Local energies for the three-state quantum Potts model on the complete graph of five sites

The bonds ⟨ij⟩ are 1–2, 1–3, 1–4, 1–5, 2–3, 2–4, 2–5, 3–4, 3–5, 4–5. Each site has one of three colours. A bond with equal colours has energy J, and each change of one site's colour has amplitude −h. Enclose the lowest eigenvalue E₀ for
  (a) J = 6; h = 1
  (b) J = −1; h = 1

Bounds are rounded outwards (lower ones down, upper ones up). Percentages come from the rounded numbers as printed.

(a) No off-diagonal element is positive, so by Perron–Frobenius some ground state is nonnegative and has every symmetry. Up to the site permutations (1 2 3 4 5) and (1 2), and renaming the colours, the amplitudes (with their weights) are ψ₁ on AAAAA (3), ψ₂ on AAAAB (30), ψ₃ on AAABB (60), ψ₄ on AAABC (60), ψ₅ on AABBC (90). The weight w counts the configurations that share an amplitude. H is symmetric for the squared norm Σ wψ², and ⟨H⟩ = Σ wψ(Hψ)/Σ wψ². On the amplitudes, H acts as
  (Hψ)₁ = 60ψ₁ − 10ψ₂
  (Hψ)₂ = −ψ₁ + 35ψ₂ − 4ψ₃ − 4ψ₄
  (Hψ)₃ = −2ψ₂ + 21ψ₃ − 2ψ₄ − 3ψ₅
  (Hψ)₄ = −2ψ₂ − 2ψ₃ + 18ψ₄ − 6ψ₅
  (Hψ)₅ = −2ψ₃ − 4ψ₄ + 8ψ₅
The row sums are 50, 26, 14, 8, 2, so E₀ ≥ 2 (Gershgorin).

For any positive ψ, the lowest level is a weighted average of the entry-by-entry ratios Hψ/ψ, as the overlap of ψ with that nonnegative ground state shows. So the least ratio is a lower bound (Barta), while ⟨H⟩ is an upper bound. ψ = (1, 1, 2, 3, 5) gives Hψ = (50, 14, 19, 18, 24), with ratios 50, 14, 9.5, 6, 4.8. The least gives E₀ ≥ 24/5 = 4.8, and ⟨H⟩ = (150 + 420 + 2280 + 3240 + 10800)/(3 + 30 + 240 + 540 + 2250) = 5630/1021 ≤ 5.5143.

ψ = (1, 3, 6, 11, 20) gives Hψ = (30, 36, 38, 60, 104), with ratios of about 30, 12, 6.33, 5.45, 5.2. The least gives E₀ ≥ 26/5 = 5.2, and ⟨H⟩ = (90 + 3240 + 13680 + 39600 + 187200)/(3 + 270 + 2160 + 7260 + 36000) ≤ 5.3359.

ψ = (2, 8, 19, 37, 69) gives Hψ = (40, 54, 102, 198, 366), with ratios of about 20, 6.75, 5.37, 5.35, 5.30. The least gives E₀ ≥ 122/23 ≥ 5.3043, and ⟨H⟩ = (240 + 12960 + 116280 + 439560 + 2272860)/(12 + 1920 + 21660 + 82140 + 428490) ≤ 5.3197.

Hence 5.3043 ≤ E₀ ≤ 5.3197, a gap of 0.23% of the trial energy's depth below the best unsymmetrized configuration (at 12). Numerically (uncertified) E₀ ≈ 5.3193, so the lower bound has 97% of the slack.

(b) Now
  (Hψ)₁ = −10ψ₁ − 10ψ₂
  (Hψ)₂ = −ψ₁ − 7ψ₂ − 4ψ₃ − 4ψ₄
  (Hψ)₃ = −2ψ₂ − 7ψ₃ − 2ψ₄ − 3ψ₅
  (Hψ)₄ = −2ψ₂ − 2ψ₃ − 3ψ₄ − 6ψ₅
  (Hψ)₅ = −2ψ₃ − 4ψ₄ − 6ψ₅
The row sums are −20, −16, −14, −13, −12, so E₀ ≥ −20.

ψ = (6, 3, 2, 2, 2) gives Hψ = (−90, −43, −30, −28, −24), with ratios of about −15, −14.33, −15, −14, −12. The least gives E₀ ≥ −15, and ⟨H⟩ = (−1620 − 3870 − 3600 − 3360 − 4320)/(108 + 270 + 240 + 240 + 360) = −2795/203 ≤ −13.7684.

ψ = (20, 9, 6, 5, 4) gives Hψ = (−290, −127, −82, −69, −56), with ratios of about −14.5, −14.11, −13.67, −13.8, −14. The least gives E₀ ≥ −29/2 = −14.5, and ⟨H⟩ = (−17400 − 34290 − 29520 − 20700 − 20160)/(1200 + 2430 + 2160 + 1500 + 1440) = −4069/291 ≤ −13.9828.

ψ = (89, 36, 22, 19, 15) gives Hψ = (−1250, −505, −309, −263, −210), with ratios of about −14.04, −14.03, −14.05, −13.84, −14. The least gives E₀ ≥ −309/22 ≥ −14.0455, and ⟨H⟩ = (−333750 − 545400 − 407880 − 299820 − 283500)/(23763 + 38880 + 29040 + 21660 + 20250) ≤ −14.0003.

Hence −14.0455 ≤ E₀ ≤ −14.0003, a gap of 1.1% of the trial energy's depth below the best unsymmetrized configuration (at −10). Numerically E₀ ≈ −14.0010, so the lower bound has 98% of the slack.